The π population of C3 in thiophenolate from density matrices under an energy cap

Thiophenolate, C₆H₅S⁻, is the planar ring C(S)–CH–CH–CH–CH–CH, numbered 1 to 6 in that order, with S7 on C1. The ring atoms lie on a circle in the yz plane, with z pointing from its centre to C1 and numbers increasing from +z towards +y, and outside bonds are radial. Its bonds, and their symmetric copies, are C1–C2 = 1.43, C2–C3 = 1.39, C3–C4 = 1.40, C1–S7 = 1.74 and C–H = 1.09 Å. Ĥ is the Coulomb Hamiltonian of 8 π electrons (50 more are frozen) in 7 orbitals: π₁² π₂² π₃² π₄² of Hartree–Fock (RHF) in cc-pVDZ, and the 3 virtual π combinations closest to the STO-3G space. Its rounded integrals define a finite-basis problem, not the continuum one. Energies are in mEh, with totals counted from E(RHF) = −627.683 Eh. The Fock levels are π₁ −343, π₂ −203 (28% on C1), π₃ −184 (26% each on C3 and C5), π₄ −71 (63% on S7), π₅ 402 (26% each on C2 and C6), π₆ 406 (36% on C1) and π₇ 623 (20% on C1). Percentages are uncertified weights of orbitals on atoms and, below, of vectors in excitations i → a of the RHF determinant (only the largest are listed).

ψ is the lowest of 260 ¹A₁ states (in C₂v), and A is the π population of C3, the number of electrons in its atomic orbital, averaged over its C₂v images. Operators are projected on these states. Atomic orbitals are the valence STO-3G functions, projected on the active orbitals and Löwdin-orthogonalized. Enclose ⟨A⟩ in ψ by semidefinite programs over the 365 elements of the one- and two-electron density matrices, given the electron number N, the spin S and an upper bound U on the energy. Bounds are rounded outwards. Widths are taken from the printed bounds; other table entries, intermediate steps and diagnostics use unrounded values.

The one-electron matrix of A has the rounded eigenvalues 0 (×5), 0.5 (×2). Filling the unrounded ones from either end with 4 pairs gives A₋ = 0 ≤ A ≤ A₊ = 2. Shell by shell, RHF gives 2×0.1786 (π₁) + 2×0.0614 (π₂) + 2×0.2582 (π₃) + 2×0.0017 (π₄) ≈ 1.000. Every state has ⟨O†O⟩ ≥ 0 for O ~ aa (D), a†a† (Q) and a†a (G), and ⟨O†O + OO†⟩ ≥ 0 for aaa (T1) and a†aa (T2). For O ~ a†a that keep its spin and spatial symmetry, the eigenstate ψ also obeys 11 Brillouin equations ⟨[Ĥ, O]⟩ = 0 (B) and, being the lowest, stability, ⟨[O†, [Ĥ, O]]⟩ ≥ 0 (St). So ⟨A⟩ lies between the extremes of A over all density matrices that pass these tests and have ⟨Ĥ⟩ ≤ U; no gap is needed. With U = −61.75, from full CI, verified dual solutions give these intervals, whose widths are in units of 0.0135, the distance from RHF's 0.9997 to the uncertified true 1.0132:
conditions | largest block | seconds | energy ≥ | ⟨A⟩ | width
D and occupations ≤ 2 | 18 | 0.61 | −1844 | [A₋, A₊] | 150
DQ | 18 | 0.68 | −260 | [0.66, 1.41] | 56
DQG | 29 | 1.5 | −73 | [0.88, 1.15] | 20
DQG + B | 29 | 1.6 | −73 | [0.984, 1.048] | 4.7
DQG + T1 + T2 | 185 | 32 | −62.12 | [0.989, 1.038] | 3.6
DQG + T1 + T2 + B | 185 | 34 | −62.12 | [1.0087, 1.0181] | 0.70

B removes 76% of the DQG width. It cannot raise the energy bound, since the relaxed set is closed under orbital rotations. T1 and T2 take the distance from that bound to U from 11.25 to 0.37, for which a square-root law predicts a width of 0.27×√(0.37/11.25) ≈ 0.049; it is 0.049. Keeping occupations between 0 and 2, DQG + B gives [0.976, 1.060] without D, [0.97, 1.08] without Q and [0.79, 1.26] without G.

On states of this N and S, with the squares O†O sorted by O's spin, the DQG certificates read, with rounded multipliers, A − 0.88 ⪰ 0.00599(U − Ĥ) + squares, whose mean in ψ includes 33% from triplet G, 24% from singlet G and 23% from singlet Q; and 1.15 − A ⪰ 0.00593(U − Ĥ) + squares, whose mean in ψ includes 33% from singlet Q, 29% from triplet G and 23% from singlet G. DQG's extreme one-electron density matrices (uncertified) differ most in:
element | of A | at the minimum | in ψ | at the maximum
π₃–π₅ | 0.25 | −0.138 | 0.012 | 0.160
π₂–π₆ | 0.079 | −0.044 | 0.024 | 0.086
π₁–π₆ | 0.136 | −0.066 | 0.001 | 0.057
π₁–π₇ | 0.167 | −0.047 | 0.004 | 0.068
The minimum has |⟨[Ĥ, O]⟩| = 150 for the rotation of π₃ into π₅, and a violated doublet T2 condition, led by a†(π₂) a(π₁) a(π₅). The maximum has |⟨[Ĥ, O]⟩| = 150 for the rotation of π₃ into π₅, and a violated doublet T2 condition, led by a†(π₃) a(π₃) a(π₅).

Looser caps give these intervals, beside the extremes over genuine states under the same cap:
cap U | all ¹A₁ states (uncertified) | DQG | DQG + B | DQG + B + St
none | – | [A₋, A₊] | [0.14, 1.95] | [0.50, 1.64]
0 (RHF) | [0.70, 1.33] | [0.67, 1.35] | [0.92, 1.13] | [0.92, 1.13]
−58.3 (CISD) | [0.94, 1.09] | [0.86, 1.17] | [0.979, 1.053] | [0.979, 1.053]
−61.75 (full CI) | [1.0088, 1.0175] | [0.88, 1.15] | [0.984, 1.048] | [0.984, 1.048]

Under the RHF and CISD caps, DQG + B gives a narrower interval than perfect knowledge of which density matrices belong to states would. With no cap, B and St leave 57% of DQG's interval, and B alone 90%. The RHF value, 0.99972, is first excluded by DQG + T1 + T2 + B, and that proves that correlation in this space raises ⟨A⟩ by 0.0089 to 0.0184.